Local energies of the spin-(½, 1) XXZ comb with single-ion anisotropy

Each cell n ∈ ℤ has spins aₙ and bₙ of lengths ½ and 1 (ħ = 1), and

H = Σₙ [aˣₙaˣₙ₊₁ + aʸₙaʸₙ₊₁ + 0.5 (aᶻₙaᶻₙ₊₁ + aᶻₙbᶻₙ) + aˣₙbˣₙ + aʸₙbʸₙ + (bᶻₙ)²].

Bound the ground-state energy per cell, e, by Barta's inequality with Jastrow functions.

Bounds are rounded outwards (lower ones down, upper ones and ⟨H⟩ up), but values after ≈ are rounded to the nearest. Gaps come from the printed bounds.

Turning a₁, b₂, a₃, b₄, … by π about z leaves no positive off-diagonal element. The ground state is then nonnegative, so for any ψ > 0, e is an average of the local energy Hψ/ψ per cell over configurations, and at least its minimum. For spins of length s and z component m, put ψ = φ Π √binomial(2s, s + m). A step from m to m ± 1 then contributes s ∓ m in place of a square root. A pattern lists the sites in the order a₁, b₁, a₂, … and repeats. In patterns, +, 0 and − are m = 1, 0 and −1.

For φ = 1 the local energy is 1.375 on ↑+, −0.375 on ↑0, −0.125 on ↑−, 0.5 on ↑+↑0, −1 on ↑0↓+, −1.125 on ↑0↓0 and −0.875 on ↑−↓+, and a search of all patterns finds nothing lower than −1.125.

For φ = Πₙ u^((bᶻₙ)²), lowering aᶻₙ and raising aᶻₙ₊₁ multiplies φ by 1; lowering aᶻₙ and raising bᶻₙ, by u^(2bᶻₙ + 1) (with the values before the move).

pattern | local energy | at u = 6/7
↑+ | 1.375 | 1.3750
↑0 | 0.125 − 0.5u | −0.3036
↑− | 0.875 − u⁻¹ | −0.2917
↑+↑0 | 0.75 − 0.25u | 0.5357
↑0↓+ | −0.25 − 0.5u⁻¹ − 0.25u | −1.0476
↑0↓0 | −0.625 − 0.5u | −1.0536
↑−↓+ | 0.125 − u⁻¹ | −1.0417

Each piece of the local energy depends on at most three consecutive spins, so a configuration is a path through overlapping words, and the lowest is a cycle. The table shows a few, including the lowest from a search of them all, the pattern ↑0↓0, so e ≥ −59/56 ≈ −1.0536.

For φ = Πₙ u^(2 aᶻₙbᶻₙ) v^((bᶻₙ)²) w^(2 bᶻₙaᶻₙ₊₁), lowering aᶻₙ and raising aᶻₙ₊₁ multiplies φ by u^(−2bᶻₙ + 2bᶻₙ₊₁) w^(−2bᶻₙ₋₁ + 2bᶻₙ); lowering aᶻₙ and raising bᶻₙ, by u^(−2bᶻₙ − 1) v^(2bᶻₙ + 1) w^(−2bᶻₙ₋₁ + 2aᶻₙ₊₁).

pattern | local energy | at u = 11/15, v = 11/24, w = 25/24
↑+ | 1.375 | 1.3750
↑0 | 0.125 − 0.5u⁻¹vw | −0.2005
↑− | 0.875 − uv⁻¹w³ | −0.9334
↑+↑0 | 0.75 − 0.25u⁻¹vw⁻¹ | 0.6000
↑+↓− | 1.125 − 0.5u⁻⁴w⁴ | −0.9105
↑0↓0 | −0.625 − 0.5u⁻¹vw⁻¹ | −0.9250
↑−↑−↓+↓+ | 0.75 − 0.5(uv⁻¹w⁻¹ + uv⁻¹w) − 0.25u⁴ | −0.9236

With words of five spins, the search finds no cycle below the pattern ↑−, so e ≥ −1613/1728 ≈ −0.9334.

For φ = Πₙ u^(2 aᶻₙbᶻₙ) v^(2 aᶻₙaᶻₙ₊₁) w^((bᶻₙ)²) t^(bᶻₙbᶻₙ₊₁), lowering aᶻₙ and raising aᶻₙ₊₁ multiplies φ by u^(−2bᶻₙ + 2bᶻₙ₊₁) v^(−2aᶻₙ₋₁ + 2aᶻₙ₊₂); lowering aᶻₙ and raising bᶻₙ, by u^(−2bᶻₙ − 1) v^(−2aᶻₙ₋₁ − 2aᶻₙ₊₁) w^(2bᶻₙ + 1) t^(bᶻₙ₋₁ + bᶻₙ₊₁).

pattern | local energy | at u = 2/3, v = 6/7, w = 1/2, t = 10/9
↑+ | 1.375 | 1.3750
↑0 | 0.125 − 0.5u⁻¹v⁻²w | −0.3854
↑− | 0.875 − uv⁻²w⁻¹t⁻² | −0.5950
↑+↑0 | 0.75 − 0.25u⁻¹v⁻²wt² | 0.4349
↑0↓0 | −0.125 − 0.5(u⁻¹v²w + v²) | −0.7679
↑0↓0↓+ | 1/24 − (1/6)(u⁻¹wt⁻¹ + u⁻¹v²wt + u²) − (1/3)uw⁻¹ | −0.6914
↑0↑0↓0↓0 | −0.5u⁻¹w − 0.25v⁻² | −0.7153
↑0↑−↓+↓0 | 0.375 − 0.25u⁻¹wt⁻¹ − 0.125(v⁻² + u⁴v⁻²) − 0.5uw⁻¹t | −0.7382
↑+↑−↑+↓−↓+↓− | 1.125 − (1/6)u⁻⁴v⁻² − (1/3)uv⁻²w⁻¹t² | −0.7703

With words of seven spins, the search finds no cycle below the pattern ↑+↑−↑+↓−↓+↓−, so e ≥ −0.7703.

A matrix-product state of bond dimension 32 gives e ≤ −0.670. Each row below optimizes one factor for every product of z components of its type and of even degree. Distances count places in the order above. The factors printed above were simplified, so a row of the same type can do better. A gap is the distance to −0.670 as a fraction of that bound's depth below the infinite-temperature energy of 2/3.

products | factors | e ≥ | gap | some lowest patterns | ⟨H⟩ in ψ | time
one site | 1 | −1.051 | 29% | ↑0↓0, ↑−↓+ | −0.323 | 0.01 s
pairs, distance ≤ 1 | 3 | −0.926 | 19% | ↓+, ↑+↓−, ↑0↓0 | −0.560 | 0.02 s
pairs, distance ≤ 2 | 5 | −0.746 | 5.7% | ↑0↓0, ↑0↓0↓+, ↑0↑0↓0↓0 | −0.608 | 0.03 s
pairs, distance ≤ 3 | 7 | −0.731 | 4.6% | ↓+, ↑0↓0, ↑−↓+ | −0.617 | 0.06 s
pairs, distance ≤ 4 | 9 | −0.727 | 4.3% | ↑0↓0, ↑−↓+, ↑+↑+↓−↓− | −0.623 | 0.4 s
degree ≤ 4, distance ≤ 2 | 9 | −0.743 | 5.5% | ↑0↓0, ↑−↓+, ↑+↓−↓+ | −0.616 | 0.07 s
degree ≤ 4, distance ≤ 3 | 19 | −0.716 | 3.4% | ↓+, ↑0↓0, ↑−↓+ | −0.630 | 0.4 s

So local energies and that state give −0.716 ≤ e ≤ −0.670. The lower bound comes from the optimized factors of the row “degree ≤ 4, distance ≤ 3”, by a separate certificate that is not printed. For comparison, locally translation-invariant density matrices on seven spins give e ≥ −0.697 (1 s), a gap of 0.027, which is 1.7 times narrower than the 0.046 of local energies. Altogether, with those density matrices, −0.697 ≤ e ≤ −0.670.